# Finding the square that refutes an approximate density matrix: the valence electrons of SH at 1.80 Å

SH, with its nuclei 1.80 Å apart along z. We keep 7 electrons in 5 localized ROHF/cc-pVTZ orbitals of the doublet, and freeze the other 10. Filled in the mean field: 1 = σ(S–H), 2 = s(S), 3 = px(S). Half filled: 4 = py(S). Empty: 5 = σ*(S–H).

H = Σ h_pq E_pq + ½ Σ (pq|rs) (E_pq E_rs − δ_qr E_ps), where E_pq = a†_p↑ a_q↑ + a†_p↓ a_q↓. It is defined by these rounded integrals, in units of 5 millihartree, with h_pq = h_qp and (pq|rs) = (qp|rs) = (rs|pq). Any others are zero.
h11 = −548, h22 = −664, h33 = −559, h44 = −564, h55 = −472, h12 = −40, h15 = −77, h25 = −16
(11|11) = 100, (11|22) = 71, (11|33) = 71, (11|44) = 71, (11|55) = 94, (22|22) = 109, (22|33) = 94, (22|44) = 95, (22|55) = 73, (33|33) = 93, (33|44) = 84, (33|55) = 69, (44|44) = 96, (44|55) = 70, (55|55) = 97
(12|12) = 7, (13|13) = 4, (14|14) = 4, (15|15) = 28, (23|23) = 20, (24|24) = 20, (25|25) = 10, (34|34) = 5, (35|35) = 3, (45|45) = 3
(11|12) = 9, (11|15) = −7, (11|25) = 11, (22|12) = −3, (22|15) = 22, (22|25) = −5, (33|12) = 3, (33|15) = 17, (33|25) = 2, (44|12) = 3, (44|15) = 18, (44|25) = 2, (55|12) = 5, (55|15) = −12, (55|25) = 7
(12|15) = 1, (12|25) = 8, (13|23) = 3, (13|35) = 3, (14|24) = 3, (14|45) = 3, (15|25) = −2, (23|35) = 2, (24|45) = 3

Proved bounds are rounded outwards. Means, estimates and other approximate numbers below are rounded one at a time, so a list of them can miss its exact total in the last digit, and one that shows as zero may just be small.

Several common approximations to the lowest energy E of 7 electrons aren't the energy of any state, so they can fall below E. When one does, its one- and two-electron density matrices must give a negative mean to some operator that is really nonnegative. The aim is to find a simple one, a square |A|² = A†A, since the same squares are what a rigorous lower bound would need.

## A trial state

H is small enough to diagonalize numerically, so we use the ground state and its energy to choose a short trial state, allowing up to six configurations and 20 determinants in all. For an upper bound, mix these configurations, where |222↑0⟩ means a†_1↑ a†_1↓ a†_2↑ a†_2↓ a†_3↑ a†_3↓ a†_4↑ acting on the vacuum, and so on:
φ1 = |222↑0⟩
φ2 = |022↑2⟩
φ3 = |↑↓2↑2⟩ − |↓↑2↑2⟩
φ4 = |↑22↑↓⟩ − 2|↑22↓↑⟩ + |↓22↑↑⟩
φ5 = |202↑2⟩
The determinant |222↑0⟩ has the energy −2·548 − 2·664 − 2·559 − 564 + 100 + 109 + 93 + 4·71 + 4·71 + 2·71 + 4·94 + 2·95 + 2·84 − 2·7 − 2·4 − 4 − 2·20 − 20 − 5 = −2451. By the Slater–Condon rules, the lower triangle of ⟨φi|H + 2451|φj⟩ is
φ1: 0
φ2: 28, 144
φ3: 4, −53, 414
φ4: −9, 9, −9, 279
φ5: 10, 7, −29, 0, 323
Take ψ = 100 φ1 − 20 φ2 − 4 φ3 + 3 φ4 − 3 φ5. Then ⟨ψ|H + 2451|ψ⟩ = −66158 and ⟨ψ|ψ⟩ = 10495, so E ≤ −2451 − 66158/10495 ≤ −2457.30.

## Three approximations

For each excited configuration φk, let v be its matrix element with φ1, d its diagonal element in the matrix above, and s = ⟨φk|φk⟩. Second-order (Epstein–Nesbet) perturbation theory gives it the amplitude −v/d and lowers the energy by v²/d. Treating the excitations as independent solves each 2 × 2 problem with φ1 exactly, which lowers the energy by √((d/2s)² + v²/s) − d/2s. The coupled electron pair approximation CEPA(0) keeps the couplings between the excitations, and solves Σ_l K_kl t_l = −v_k, with K the excited configurations' block of the matrix above. Each excitation then lowers the energy by −v t. We confine all three methods to these configurations, which we picked from the single and double excitations of φ1 in the ground state.

| configuration | v | d | s | second order | independent | CEPA(0) t | −v t |
| --- | --- | --- | --- | --- | --- | --- | --- |
| φ2 | 28 | 144 | 1 | 5.44 | 5.25 | −0.2092 | 5.86 |
| φ3 | 4 | 414 | 2 | 0.04 | 0.04 | −0.038 | 0.15 |
| φ4 | −9 | 279 | 6 | 0.29 | 0.29 | 0.038 | 0.34 |
| φ5 | 10 | 323 | 1 | 0.31 | 0.31 | −0.030 | 0.30 |

The energies are about −2457.08 from second-order perturbation theory, −2456.89 from independent excitations and −2457.65 from CEPA(0). Diagonalizing gives E ≈ −2457.38 (computed, not proved), so one of them is too low. Consider CEPA(0).

## Its density matrices

The linear equations make ⟨u|H − E₁|u⟩ stationary, for u = φ1 + Σ t φ and E₁ the energy of φ1, and its value is then Σ v t. So the method's energy is Σ w ⟨u|H|u⟩ for these unnormalized vectors u and weights w, with the amplitudes rounded:
u1 = φ1 − 0.209 φ2 − 0.038 φ3 + 0.038 φ4 − 0.03 φ5, with w = 1
u2 = φ1, with w = −0.056133
The last weight makes Σ w ⟨u|u⟩ = 1. With these rounded amplitudes, taking the means of all one- and two-electron operators by the same rule gives the energy −2457.65 and the occupations (1.901, 1.995, 2.000, 1.000, 0.104), after rounding. Only φ1 has a negative weight. So a square can be negative only if it is smaller on u1 than on φ1, for their lengths.

## The search

Let P_pp = a_p↓ a_p↑ and P_pq = a_q↓ a_p↑ + a_p↓ a_q↑ remove singlet pairs, let R_pq = (√2 a_q↑ a_p↑, a_q↓ a_p↑ + a_q↑ a_p↓, √2 a_q↓ a_p↓) remove a triplet pair, and let S_pq = ½ a_p† σ a_q, with σ the Pauli matrices. Write P12 for P_pq with p = 1 and q = 2, and so on, and sum a vector's square over its components. Squares of the P and R make up the D condition, those of their adjoints the Q condition, and those of the E and S the G condition. In each of the six types P, R, P†, R†, E and S, start from an operator A that annihilates φ1, and an operator B that takes φ1, or another configuration, to the same place as A takes an excited configuration. The mean of |A + cB|² is least at c = −⟨A†B⟩/⟨B†B⟩, where it is ⟨A†A⟩ − ⟨A†B⟩²/⟨B†B⟩. To find such pairs, compute these means for every A that annihilates φ1 and every B of its type that doesn't, apart from the E_pp and S_pp.

Of the 22 pairs with |⟨A†B⟩| > 0.02 and ⟨B†B⟩ > 0.1, the table has the eight with the largest ⟨A†B⟩²/⟨B†B⟩, taking at most two of each type.

| A | B | ⟨A†A⟩ | ⟨A†B⟩ | ⟨B†B⟩ | least mean |
| --- | --- | --- | --- | --- | --- |
| P45 | P14 | 0.0605 | −0.1378 | 0.9592 | 0.0407 |
| P55 | P11 | 0.04747 | −0.20900 | 0.94477 | 0.0012 |
| P11† | P55† | 0.0437 | −0.2090 | 0.9439 | −0.0026 |
| P14† | P45† | 0.0581 | −0.1378 | 0.9569 | 0.0383 |
| R14† | R45† | 0.1397 | −0.1378 | 2.8359 | 0.1330 |
| E14 | E54 | 0.0581 | −0.1378 | 0.9569 | 0.0383 |
| E15 | E51 | 0.09025 | −0.41800 | 1.88773 | −0.0023 |
| S15 | S51 | 0.0720 | 0.3135 | 1.4201 | 0.0028 |

An operator can take part in several excitations, and then it needs a partner for each. So in each type, take up to ten operators from the leading pairs, and try every set of two to four of them that has an A and a B and is connected by means above 0.02 in size. The best set is the one whose matrix of means ⟨X†Y⟩ has the lowest eigenvalue, after a penalty for each extra operator. Of the 40 sets tried, here is the best in each type, unless it has only two operators, with the lower triangle of its matrix of means.

For removing a singlet pair:
P55: 0.0475
P11: −0.2090, 0.9448
P22: −0.0300, 0.0063, 0.9962
P12: 0.0760, 0.0023, 0.0159, 1.9022
Before rounding, its lowest eigenvalue is about −0.0026.

For moving an electron:
E15: 0.0902
E51: −0.4180, 1.8877
E52: 0.0760, 0.0000, 1.8964
Before rounding, its lowest eigenvalue is about −0.0051.

For moving an electron with a spin matrix:
S15: 0.0720
S25: −0.0136, 0.0035
S51: 0.3135, −0.0570, 1.4201
S52: −0.0570, 0.0450, 0.0000, 1.4223
Before rounding, its lowest eigenvalue is about −0.0007.

## A negative square

Among the best sets of each type, the most negative eigenvalue is about −0.0051, and comes from moving an electron. Rounding its eigenvector gives the square
|E15 + 0.22 E51 − 0.04 E52|²
Its matrix elements ⟨u|·|u⟩ in u1 and u2 are about 0.00026 and 0.10000. With their weights these add up to about −0.00535, and exact arithmetic confirms that the sum is negative. In ψ, which is a real state, the same square has the mean 0.00077.

## Result

So it is proved that no state, pure or mixed, has these density matrices: they break the G condition. The lowest eigenvalues of the whole D, Q and G matrices, in these operators, are about −0.0026, −0.0028 and −0.0053. Imposing all three conditions and minimizing gives a lower bound of about −2457.75 (computed, not proved), which is 0.10 below the approximate energy. So these squares rule out the method's density matrices, but this bound doesn't rule out its energy.

# The same method for one C–N π bond and three lone pairs of the molecule NC=NN with its N1–C–N3–N4 dihedral at 0°

The molecule CH₅N₃ (SMILES NC=NN, with its heavy atoms numbered from the left), turned about its C–N3 bond so that the dihedral N1–C–N3–N4 is 0° (from 7°). Bond lengths in Å: C–N3 1.26. We keep 8 electrons in 5 delocalized RHF/6-31G orbitals, named by their main parts, and freeze the other 24. Filled in the mean field: 1 = sp(N1) − sp(N4) − π(C–N3), 2 = sp(N3), 3 = sp(N1) + sp(N4), 4 = sp(N1) − sp(N4) + π(C–N3). Empty: 5 = π*(C–N3). Only the repulsion integrals that round to at least 30 millihartree in size are kept, and the mean field of the others is included in h.

H = Σ h_pq E_pq + ½ Σ (pq|rs) (E_pq E_rs − δ_qr E_ps), where E_pq = a†_p↑ a_q↑ + a†_p↓ a_q↓. It is defined by these rounded integrals, in millihartree, with h_pq = h_qp and (pq|rs) = (qp|rs) = (rs|pq). Any others are zero.
h11 = −2858, h22 = −3147, h33 = −2601, h44 = −2650, h55 = −2552, h12 = −108, h14 = 191, h15 = −160, h23 = −145, h35 = 105, h45 = 272
(11|11) = 376, (11|22) = 374, (11|33) = 352, (11|44) = 370, (11|55) = 388, (22|22) = 661, (22|33) = 295, (22|44) = 372, (22|55) = 447, (33|33) = 403, (33|44) = 352, (33|55) = 313, (44|44) = 372, (44|55) = 390, (55|55) = 509
(12|12) = 43, (13|13) = 126, (14|14) = 109, (15|15) = 69, (23|23) = 50, (24|24) = 31, (25|25) = 41, (34|34) = 107, (35|35) = 36, (45|45) = 102
(11|45) = −30, (22|12) = 76, (22|14) = −107, (22|15) = 80, (22|23) = 112, (22|35) = −52, (22|45) = −106, (33|14) = 65, (33|35) = 37, (55|14) = −102, (55|23) = 33, (55|35) = −54
(12|13) = −33, (12|45) = −43, (13|23) = −32, (13|34) = 106, (13|45) = 73, (14|23) = −43, (14|35) = 54, (15|34) = 30, (15|45) = −59, (23|45) = −47, (34|45) = 39

Several common approximations to the lowest energy E of 8 electrons aren't the energy of any state, so they can fall below E.

## A trial state

H is small enough to diagonalize numerically, so we use the ground state and its energy to choose a short trial state, allowing up to six configurations and 20 determinants in all. For an upper bound, mix these configurations, where |↑22↓2⟩ means a†_1↑ a†_2↑ a†_2↓ a†_3↑ a†_3↓ a†_4↓ a†_5↑ a†_5↓ acting on the vacuum, and so on:
φ1 = |22220⟩
φ2 = |22202⟩
φ3 = |↑22↓2⟩ − |↓22↑2⟩
φ4 = |02222⟩
φ5 = |20222⟩
φ6 = |22022⟩
The determinant |22220⟩ has the energy −2·2858 − 2·3147 − 2·2601 − 2·2650 + 376 + 661 + 403 + 372 + 4·374 + 4·352 + 4·370 + 4·295 + 4·372 + 4·352 − 2·43 − 2·126 − 2·109 − 2·50 − 2·31 − 2·107 = −13172. By the Slater–Condon rules, the lower triangle of ⟨φi|H + 13172|φj⟩ is
φ1: 0
φ2: 102, 751
φ3: 118, −288, 2120
φ4: 69, 109, −288, 1159
φ5: 41, 31, 0, 43, 1072
φ6: 36, 107, −212, 126, 50, 1250
Take ψ = 100 φ1 − 15 φ2 − 8 φ3 − 6 φ4 − 3 φ5 − 2 φ6. Then ⟨ψ|H + 13172|ψ⟩ = −325123 and ⟨ψ|ψ⟩ = 10402, so E ≤ −13172 − 325123/10402 ≤ −13203.2.

## Three approximations

| configuration | v | d | s | second order | independent | CEPA(0) t | −v t |
| --- | --- | --- | --- | --- | --- | --- | --- |
| φ2 | 102 | 751 | 1 | 13.854 | 13.607 | −0.155797 | 15.891 |
| φ3 | 118 | 2120 | 2 | 6.568 | 6.528 | −0.08767 | 10.345 |
| φ4 | 69 | 1159 | 1 | 4.108 | 4.093 | −0.06307 | 4.352 |
| φ5 | 41 | 1072 | 1 | 1.568 | 1.566 | −0.03015 | 1.236 |
| φ6 | 36 | 1250 | 1 | 1.037 | 1.036 | −0.02277 | 0.820 |

The energies are about −13199.1 from second-order perturbation theory, −13198.8 from independent excitations and −13204.6 from CEPA(0). Diagonalizing gives E ≈ −13203.4 (computed, not proved), so one of them is too low. Consider CEPA(0).

## Its density matrices

The linear equations make ⟨u|H − E₁|u⟩ stationary, for u = φ1 + Σ t φ and E₁ the energy of φ1, and its value is then Σ v t. So the method's energy is Σ w ⟨u|H|u⟩ for these unnormalized vectors u and weights w, with the amplitudes rounded:
u1 = φ1 − 0.156 φ2 − 0.088 φ3 − 0.063 φ4 − 0.03 φ5 − 0.023 φ6, with w = 1
u2 = φ1, with w = −0.045222
With these rounded amplitudes, taking the means of all one- and two-electron operators by the same rule gives the energy −13204.6 and the occupations (1.977, 1.998, 1.999, 1.936, 0.090), after rounding. Only φ1 has a negative weight. So a square can be negative only if it is smaller on u1 than on φ1, for their lengths.

## The search

Of the 22 pairs with |⟨A†B⟩| > 0.02 and ⟨B†B⟩ > 0.1, the table has the eight with the largest ⟨A†B⟩²/⟨B†B⟩, taking at most two of each type.

| A | B | ⟨A†A⟩ | ⟨A†B⟩ | ⟨B†B⟩ | least mean |
| --- | --- | --- | --- | --- | --- |
| P55 | P14 | 0.0452 | 0.1760 | 1.9434 | 0.0293 |
| P55 | P44 | 0.0452 | −0.1560 | 0.9602 | 0.0199 |
| P14† | P55† | 0.03098 | 0.17600 | 0.95478 | −0.0015 |
| P44† | P55† | 0.0243 | −0.1560 | 0.9548 | −0.0012 |
| E15 | E54 | 0.0234 | 0.1760 | 1.9096 | 0.0072 |
| E45 | E54 | 0.0642 | −0.3120 | 1.9096 | 0.0132 |
| S15 | S54 | 0.0176 | −0.1320 | 1.4322 | 0.0054 |
| S45 | S54 | 0.0481 | 0.2340 | 1.4322 | 0.0099 |

Of the 72 sets tried, here is the best in each type, unless it has only two operators, with the lower triangle of its matrix of means.

For removing a singlet pair:
P55: 0.0452
P11: −0.0630, 0.9805
P44: −0.1560, 0.0098, 0.9602
P14: 0.1760, 0.0275, 0.0111, 1.9434
Before rounding, its lowest eigenvalue is about −0.0005.

For adding a singlet pair:
P44†: 0.0243
P14†: −0.0275, 0.0310
P55†: −0.1560, 0.1760, 0.9548
Before rounding, its lowest eigenvalue is about −0.0025.

For moving an electron:
E15: 0.0234
E45: −0.0385, 0.0642
E51: −0.1260, 0.1760, 1.9096
E54: 0.1760, −0.3120, 0.0000, 1.9096
Before rounding, its lowest eigenvalue is about −0.0040.

For moving an electron with a spin matrix:
S15: 0.0176
S45: −0.0289, 0.0481
S51: 0.0945, −0.1320, 1.4322
S54: −0.1320, 0.2340, 0.0000, 1.4322
Before rounding, its lowest eigenvalue is about −0.0030.

## A negative square

Among the best sets of each type, the most negative eigenvalue is about −0.0040, and comes from moving an electron. Rounding its eigenvector gives the square
|−0.6 E15 + E45 − 0.13 E51 + 0.22 E54|²
Its matrix elements ⟨u|·|u⟩ in u1 and u2 are about 0.00029 and 0.13060. With their weights these add up to about −0.00562, and exact arithmetic confirms that the sum is negative. In ψ, which is a real state, the same square has the mean 0.00131.

## Result

So it is proved that no state, pure or mixed, has these density matrices: they break the G condition. The lowest eigenvalues of the whole D, Q and G matrices, in these operators, are about −0.0018, −0.0027 and −0.0040. Imposing all three conditions and minimizing gives a lower bound of about −13203.4 (computed, not proved), which rules out the approximate energy too, by 1.2.